Bounds from concavity in the extended Hubbard model of polypyrrole

An infinite chain of C4H3N units is modelled by one π orbital on each of the sites A, B, C, D (carbon); E (NH). Each cell's bonds, with the far end's cell offset in brackets, are of four types:
  α: A–B, C–D, with t = 2.6
  β: B–C, with t = 2.2
  γ: D–A(1), with t = 2.2
  δ: A–E, D–E, with t = 2.1
Coordination numbers are 3 for A and D, and 2 for B, C and E.

  H = Σ_bonds [−t T_ij + V q_i q_j] + Σ_sites [(U/2) q_i² + ε q_i],

with T_ij = Σ_σ (c†_iσ c_jσ + h.c.) and q_i = n_i − Z_i. Here V = 2 and U = 6; ε = 0, Z = 1 on A, B, C and D; ε = −1, Z = 2 on E. Energies are in eV. There are n = 6/5 electrons per site, or 6 per cell, and e is the ground-state energy per site. What do energy bounds at other values of U prove about w = ⟨∂H/∂U⟩ per site, in any ground state at U = 6?

Bounds on e and w are rounded outwards (lower ones down, upper ones up). Gaps come from the printed numbers.

Here w = 0.2⟨q_i² on A and D⟩ + 0.2⟨q_i² on B and C⟩ + 0.1⟨q_i² on E⟩, averaged over equivalent terms. The ground state at U = 6 is a trial state at any other U, so e(U) ≤ e(6) + (U − 6)w. A lower bound at a larger U therefore limits w from below, and one at a smaller U from above.

Lower bounds come from Anderson's argument. In a symmetry-averaged state equivalent terms have equal means, so one cell of H − μ Σ q_i has the same mean as any cluster operator h with the same total coefficient for each type of term. That mean is at least the lowest level of h over all particle numbers, or the sum of these if several clusters share h. The equivalent sites are A ~ D and B ~ C. The coefficients are optimized on the sites C0 D0 E0 A1 (I) and A0 B0 C0 D0 (II), and then on D0 A1 B1 C1 D1 E1 A2, in 1 s a point. Sites are named by position, so B1 is site B of cell 1. Upper bounds are from matrix-product states of bond dimension up to 56. The gap between the two is given relative to the energy that the upper bound gains over uncorrelated sites, filled at random so as to minimize just the on-site terms. These have energy 0.

At U = 6, with sites numbered from 1 as listed, the coefficients on four sites, at μ = 1.34, round to
  h on I = −2.64 T_12 − 2.2 T_24 − 4.2 T_23 + 5.39 q_2² + 0.09 q_4² + 0.88 q_1² + 3 q_3² + 2.77 q_1 q_2 + 2 q_2 q_4 + 4 q_2 q_3 − 2.34 q_3 − 1.35 q_2 − 0.12 q_4 − 0.12 q_1.
  h on II = −2.56(T_12 + T_34)/2 − 2.2 T_23 + 0.52(q_1² + q_4²)/2 + 5.12(q_2² + q_3²)/2 + 1.23(q_1 q_2 + q_3 q_4)/2 + 2 q_2 q_3 − 1.21(q_1 + q_4)/2 − 2.56(q_2 + q_3)/2.
With 0, 1, 2, … electrons the lowest levels are about 37.40, 14.84, −0.99, −5.30, −7.264, −7.264, −7.258, −2.01, 9.54 on I; 12.64, 3.76, −2.09, −3.69, −4.997, −4.994, −4.75, −1.26, 5.10 on II. The proved minima give e ≥ [−7.2645 − 4.9967]/5 ≥ −2.453. A separate certificate, not shown, has less rounded coefficients, and its own minima over all particle numbers give −2.452.

At U = 12, the coefficients on four sites, at μ = 1.3, round to
  h on I = −2.47 T_12 − 2.2 T_24 − 4.2 T_23 + 11.32 q_2² − 0.24 q_4² + 1.9 q_1² + 6 q_3² + 3.86 q_1 q_2 + 2 q_2 q_4 + 4 q_2 q_3 − 2.3 q_3 − 1.24 q_2 − 0.06 q_4 − 0.19 q_1.
  h on II = −2.73(T_12 + T_34)/2 − 2.2 T_23 + 0.92(q_1² + q_4²)/2 + 10.1(q_2² + q_3²)/2 + 0.14(q_1 q_2 + q_3 q_4)/2 + 2 q_2 q_3 − 1.3(q_1 + q_4)/2 − 2.41(q_2 + q_3)/2.
The levels are about 56.93, 26.97, 5.51, −1.29, −4.524, −4.520, −4.516, −0.21, 17.35 on I; 16.87, 6.15, −0.37, −1.97, −3.343, −3.342, −3.12, 1.11, 9.45 on II. The proved minima give e ≥ [−4.5236 − 3.3430]/5 ≥ −1.574. A separate certificate with less rounded coefficients gives −1.573.

The table's other lower bounds, including all those on 7 sites, come from separate certificates that are not shown. Unless stated otherwise, what follows uses the better lower bound in each row.
U | lower bound, 4 sites | lower bound, 7 sites | upper bound | gap
0 | −3.919 | −3.651 | – | –
1.5 | −3.468 | −3.205 | – | –
3 | −3.089 | −2.821 | −2.729 | 3.4%
4.5 | −2.752 | −2.483 | – | –
6 | −2.452 | −2.185 | −2.089 | 4.6%
9 | −1.954 | −1.697 | – | –
12 | −1.573 | −1.339 | −1.279 | 4.7%
18 | −1.073 | −0.905 | – | –
24 | −0.790 | −0.675 | – | –

The chords from U = 6 are:
  to 0: w ≤ (−2.089 + 3.651)/6 ≤ 0.261
  to 1.5: w ≤ (−2.089 + 3.205)/4.5 ≤ 0.248
  to 3: w ≤ (−2.089 + 2.821)/3 ≤ 0.244
  to 4.5: w ≤ (−2.089 + 2.483)/1.5 ≤ 0.263
  to 9: w ≥ (−1.697 + 2.089)/3 ≥ 0.130
  to 12: w ≥ (−1.339 + 2.089)/6 ≥ 0.125
  to 18: w ≥ (−0.905 + 2.089)/12 ≥ 0.098
  to 24: w ≥ (−0.675 + 2.089)/18 ≥ 0.078
So 0.130 ≤ w ≤ 0.244, from U = 9 and 3. The trial state has 0.184 (uncertified). With four sites the range is 0.086 to 0.305. The short chord to 4.5 is not the best, and over so small a step the gap 0.096 amounts to 0.064 in w.

At U = 3 the best chords go to 6 and 0: w ≥ (−2.185 + 2.729)/3 ≥ 0.181 and w ≤ (−2.729 + 3.651)/3 ≤ 0.308, against 0.245 in the trial state.
At U = 12 the best chords go to 18 and 9: w ≥ (−0.905 + 1.279)/6 ≥ 0.062 and w ≤ (−1.279 + 1.697)/3 ≤ 0.140, against 0.093 in the trial state.
Thus w falls by at least 0.041 from U = 3 to 12. Concavity also fills in the table: e(7.5) is at least the average of −2.185 and −1.697, so at least −1.941, and at most −2.089 + 1.5 × (0.244) ≤ −1.723 eV.